Sharing out the kinetic energy in H₅⁴⁺ as a piece of the face-centred cubic lattice

Nuclei 1–5, each of charge 1, are fixed at (0,1,1), (1,0,1), (2,0,0), (3,0,1) and (4,1,1), in units of 1.2/√2. An electron in ℝ³, at distances r₁, …, r₅ from them, has H = −½Δ − 1/r₁ − … − 1/r₅ in atomic units. How well do fragments of fewer than 5 nuclei bound its ground energy E from below?

Bounds are rounded outwards (lower ones down, upper ones up). Gaps, and the percentages of them closed, come from the printed bounds.

The point group Cs makes the sites within {1,5} and {2,4} equivalent. The distances are
site | to 1 | to 2 | to 3 | to 4 | to 5
1 | 0 | 1.2 | 2.08 | 2.68 | 3.39
2 | 1.2 | 0 | 1.2 | 1.70 | 2.68
3 | 2.08 | 1.2 | 0 | 1.2 | 2.08

If H is an average of Hamiltonians with charges on fewer sites, E is at least the average of their ground energies, since H's ground state is a trial state for each of these fragments. If each fragment's weight is shared among its images under Cs, it's enough to match the total charges 2 on {1,5}, 2 on {2,4} and 1 on {3}. Single atoms do best with charge 5 each and the weights 2/5, 2/5 and 1/5, which gives E ≥ −12.5. For more sites, a search with linear programs picks weights, and charges in steps of 0.5. Pairs are certified in spheroidal coordinates, larger fragments by Birman–Schwinger.

With nearest-neighbour pairs:
−½Δ − 3/r₁ − 2/r₂ (sites 1.2 apart) ≥ −6.257, weight 2/3
−½Δ − 2/r₂ − 3/r₃ (sites 1.2 apart) ≥ −6.257, weight 1/3
The charges add up: (2/3)(3) = 2 on {1,5}; (2/3)(2) + (1/3)(2) = 2 on {2,4}; (1/3)(3) = 1 on {3}. So E ≥ −(2/3)(6.257) − (1/3)(6.257) ≥ −6.257.

With all pairs:
−½Δ − 2.5/r₁ − 2.5/r₃ (sites 2.08 apart) ≥ −4.462, weight 2/5
−½Δ − 2.5/r₁ − 2.5/r₄ (sites 2.68 apart) ≥ −4.101, weight 2/5
−½Δ − 2.5/r₂ − 2.5/r₄ (sites 1.70 apart) ≥ −4.848, weight 1/5
The charges add up: (2/5)(2.5) + (2/5)(2.5) = 2 on {1,5}; (2/5)(2.5) + (1/5)(5) = 2 on {2,4}; (2/5)(2.5) = 1 on {3}. So E ≥ −(2/5)(4.462) − (2/5)(4.101) − (1/5)(4.848) ≥ −4.395.

With triples:
−½Δ − 1.5/r₁ − 1.5/r₂ − 2/r₄ (sites 1.2, 2.68, 1.70 apart) ≥ −3.744, weight 8/23
−½Δ − 2/r₁ − 1.5/r₃ − 1.5/r₄ (sites 2.08, 2.68, 1.2 apart) ≥ −3.560, weight 12/23
−½Δ − 1.5/r₁ − 1.5/r₃ − 1.5/r₅ (sites 2.08, 3.39, 2.08 apart) ≥ −2.689, weight 2/23
−½Δ − 2/r₁ − 2/r₃ − 2/r₅ ≥ −4.034, weight 1/23
The charges add up: (8/23)(1.5) + (12/23)(2) + (2/23)(3) + (1/23)(4) = 2 on {1,5}; (8/23)(3.5) + (12/23)(1.5) = 2 on {2,4}; (12/23)(1.5) + (2/23)(1.5) + (1/23)(2) = 1 on {3}. So E ≥ −(8/23)(3.744) − (12/23)(3.560) − (2/23)(2.689) − (1/23)(4.034) ≥ −3.569.

With quadruples:
−½Δ − 1.5/r₁ − 1/r₂ − 1/r₃ − 1.5/r₄ (sites 1.2, 2.08, 2.68, 1.2, 1.70, 1.2 apart) ≥ −3.559, weight 14/23
−½Δ − 1/r₁ − 1/r₂ − 1/r₃ − 1.5/r₅ (sites 1.2, 2.08, 3.39, 1.2, 2.68, 2.08 apart) ≥ −2.716, weight 6/23
−½Δ − 1.5/r₁ − 1/r₂ − 1.5/r₃ − 2/r₅ ≥ −3.909, weight 2/23
−½Δ − 1.5/r₁ − 1.5/r₂ − 1.5/r₄ − 1.5/r₅ (sites 1.2, 2.68, 3.39, 1.70, 2.68, 1.2 apart) ≥ −4.041, weight 1/23
The charges add up: (14/23)(1.5) + (6/23)(2.5) + (2/23)(3.5) + (1/23)(3) = 2 on {1,5}; (14/23)(2.5) + (6/23)(1) + (2/23)(1) + (1/23)(3) = 2 on {2,4}; (14/23)(1) + (6/23)(1) + (2/23)(1.5) = 1 on {3}. So E ≥ −(14/23)(3.559) − (6/23)(2.716) − (2/23)(3.909) − (1/23)(4.041) ≥ −3.391.

All 5 nuclei together, with 11 Sturmian shells each, give −3.2684 ≤ E ≤ −3.2633 in 2.7 s. Gaps are measured from −3.2633.
fragments | site sets tried | lower | gap/(−E) | previous gap closed | added time
atoms | 3 | −12.5 | 283% | – | –
nearest-neighbour pairs | 2 | −6.257 | 92% | 68% | 0.3 s
all pairs | 6 | −4.395 | 35% | 62% | 0.3 s
triples | 6 | −3.569 | 9.4% | 73% | 18 s
quadruples | 3 | −3.391 | 3.9% | 58% | 21 s

By weight, the chosen pairs are 2.24 apart, against 1.94 over all 10 pairs. Searching again without one pair and its equivalents takes −4.395 to −4.693 for {1,3}, −4.499 for {1,4} and −4.492 for {2,4}. The pair bound lets each fragment choose its own state, with these uncertified moments:
state | ⟨−½Δ⟩ | ⟨1/r⟩ at 1,5 | ⟨1/r⟩ at 2,4 | ⟨1/r⟩ at 3
{1,3}, charges 2.5, 2.5 | 2.78 | 1.45 | – | 1.45
{1,4}, charges 2.5, 2.5 | 2.94 | 1.41 | 1.41 | –
{2,4}, charges 2.5, 2.5 | 2.73 | – | 1.52 | –
all 5 | 1.0 | 0.581 | 0.999 | 1.11
On average they pay 2.83 of kinetic energy for 7.23 of attraction, where the real state pays 1.0 for 4.3.

The nuclei repel by at least 5.924, so the −6.257 from nearest-neighbour pairs, unlike the atoms' bound, puts this geometry above −0.5, the energy of hydrogen and 4 distant bare nuclei.